Bounds on the magnetization curve of the spin-1/2 Heisenberg antiferromagnet on a modulated square lattice, J = (1, 2/3, 1/4)

Spins 1/2 sit on an infinite square lattice with a periodic pattern of couplings. Its 2D cell has three sites (A1, A2, B), and A2(0,1) is A2 shifted by (0,1) cells. Each cell's six bonds form three symmetry classes:
class 1, J₁ = 1: A1–B, A2–B (making three-site paths)
class 2, J₂ = 2/3: A1–A2(0,1), A1–A2(−1,1) (making chains)
class 3, J₃ = 1/4: A1–B(−1,0), A2–B(−1,0) (making three-site paths)
H = Σ J Sᵢ·Sⱼ − h Σ Sᶻᵢ counts each bond once, with ħ = 1. Bound the ground-state energy per site e at every h ≥ 0, and the field h* at which all spins become polarized.

Decimal bounds and ranges are rounded outwards (lower ends down, upper ends up). Gaps and the trial energy's size come from the rounded bounds.

Let c₁, c₂, c₃ be the mean of ⟨S·S⟩ over each class, and m that of ⟨Sᶻ⟩, which by site letter is m = (2/3)m(A) + (1/3)m(B). Then e = (2/3)c₁ + (4/9)c₂ + (1/6)c₃ − hm. A piece with total spin T has Tᶻ ≤ T, so any rising line under its levels, plotted against T, is an operator inequality in Tᶻ. Averaged over the piece's symmetry copies, it holds for these means in any state. S₁, S₂, … are a piece's spins as listed, and a sum of spins shares its letter with its quantum number.

The bond A1–B has levels −3/4, 1/4 at T = 0, 1, so c₁ ≥ max[−3/4, m(A) + m(B) − 3/4].
The bond A1–A2(0,1) likewise gives c₂ ≥ max[−3/4, 2m(A) − 3/4].
The bond A1–B(−1,0) likewise gives c₃ ≥ max[−3/4, m(A) + m(B) − 3/4].
(a) On the square {A1, A1(1,0), B, A2(0,1)} (opposite corners first), K = S₁+S₂, L = S₃+S₄ and T = K+L give K·L = (1/2)T(T+1) − (1/2)L(L+1) − (1/2)K(K+1). Its lowest level for each T is −2, −1, 1 at T = 0, 1, 2, and Tᶻ averages to 3m(A) + m(B). So
  c₁ + 2c₂ + c₃ ≥ max[−2, 3m(A) + m(B) − 2, 6m(A) + 2m(B) − 3].
(b) On the two-arm star {B, A1, A2}, K = S₂+S₃ and T = S₁+K give S₁·K = (1/2)T(T+1) − (1/2)K(K+1) − 3/8. Its lowest level for each T is −1, 1/2 at T = 1/2, 3/2, and Tᶻ averages to 2m(A) + m(B). So
  2c₁ ≥ max[−1, 3m(A) + (3/2)m(B) − 7/4].
(c) On the three-arm star {A1, B, A2(0,1), A2(−1,1)}, K = S₂+S₃+S₄ and T = S₁+K give S₁·K = (1/2)T(T+1) − (1/2)K(K+1) − 3/8. Its lowest level for each T is −3/4, −5/4, 3/4 at T = 0, 1, 2, and Tᶻ averages to 3m(A) + m(B). So
  c₁ + 2c₂ ≥ max[−5/4, 6m(A) + 2m(B) − 13/4].
(d) The three-arm star {B, A1, A2, A1(1,0)} has the levels of (c), and Tᶻ averages to 3m(A) + m(B). So
  2c₁ + c₃ ≥ max[−5/4, 6m(A) + 2m(B) − 13/4].

Minimizing e under these, with c₁ ≤ 1/4, c₂ ≤ 1/4, c₃ ≤ 1/4, |m(A)| ≤ 1/2 and |m(B)| ≤ 1/2, gives a broken line:
h | optimal c₁, c₂, c₃ | optimal m(A), m(B) | e ≥
0 to 1 | −1/2, −3/8, −1/4 | 1/8, 1/8 | −13/24 − (1/8)h
1 to 5/3 | −1/2, −3/8, −1/8 | 3/16, 1/16 | −25/48 − (7/48)h
5/3 to 23/12 | −1/2, −1/4, −1/4 | 1/4, 0 | −35/72 − (1/6)h
23/12 to 7/3 | −7/20, −3/20, −7/20 | 3/10, 1/10 | −43/120 − (7/30)h
7/3 to 31/12 | −1/12, −5/12, −1/12 | 1/6, 1/2 | −55/216 − (5/18)h
above 31/12 | 1/4, 1/4, 1/4 | 1/2, 1/2 | 23/72 − (1/2)h
As e is concave in h, and its slope is at least −1/2, only the corners need proof, each by a positive combination of the inequalities. For example:
  h = 0: e = (1/9)c₁ + (2/9)(c₁ + 2c₂) + (1/6)(2c₁ + c₃) ≥ −1/18 − 5/18 − 5/24 = −13/24
  h = 23/12: e = (7/18)(c₁ − m(A) − m(B)) + (1/9)(c₂ − 2m(A)) + (1/6)(c₁ + 2c₂ + c₃ − 3m(A) − m(B)) + (1/36)(4c₁ − 6m(A) − 3m(B)) ≥ −7/24 − 1/12 − 1/3 − 7/72 = −29/36
  h = 31/12: e = (1/36)(−m(B)) + (2/3)(c₁ − m(A) − m(B)) + (4/9)(c₂ − 2m(A)) + (1/6)(c₃ − m(A) − m(B)) ≥ −1/72 − 1/2 − 1/3 − 1/8 = −35/36

Trial states give upper bounds. In the cone state the spins have azimuth 0° at A1, 0° at A2, 180° at B, advancing by 0° and 180° per cell along the axes, and one polar angle θ. So e ≤ −(23/72) sin²θ + (23/72) cos²θ − (1/2)h cos θ, which is least at cos θ = (9/23)h, up to 1.
State 1 has all spins up: c₁ = 1/4, c₂ = 1/4, c₃ = 1/4 and m = 1/2, so e ≤ 23/72 − (1/2)h.

The pieces are added one at a time below. Gaps are relative to 0.319, the size of the trial energy at h = 0. The last column is what the inequalities allow once e is at most the trial energy, before that is rounded.
h | e ≥ from bonds | with (a) | with (b) | with (c) | with (d) | e ≤ | gap | m over its saturated value
0 | −0.959 | −0.792 | −0.667 | −0.625 | −0.542 | −0.319 (cone) | 70% | ≤ 0.50
0.5 | −0.959 | −0.792 | −0.688 | −0.625 | −0.605 | −0.343 (cone) | 82% | ≤ 0.61
1 | −0.959 | −0.792 | −0.709 | −0.667 | −0.667 | −0.417 (cone) | 78% | ≤ 0.71
1.5 | −0.959 | −0.792 | −0.750 | −0.740 | −0.740 | −0.539 (cone) | 63% | ≤ 0.80
2 | −0.959 | −0.848 | −0.825 | −0.825 | −0.825 | −0.710 (cone) | 36% | 0.16 to 0.90
2.5 | −0.959 | −0.950 | −0.950 | −0.950 | −0.950 | −0.930 (cone) | 6.3% | 0.42 to 1.00

Above h = 31/12 the lower bound equals the polarized state's energy, so h* ≤ 31/12. The cone is lower than that state up to h = 23/9. So 2.555 ≤ h* ≤ 2.584.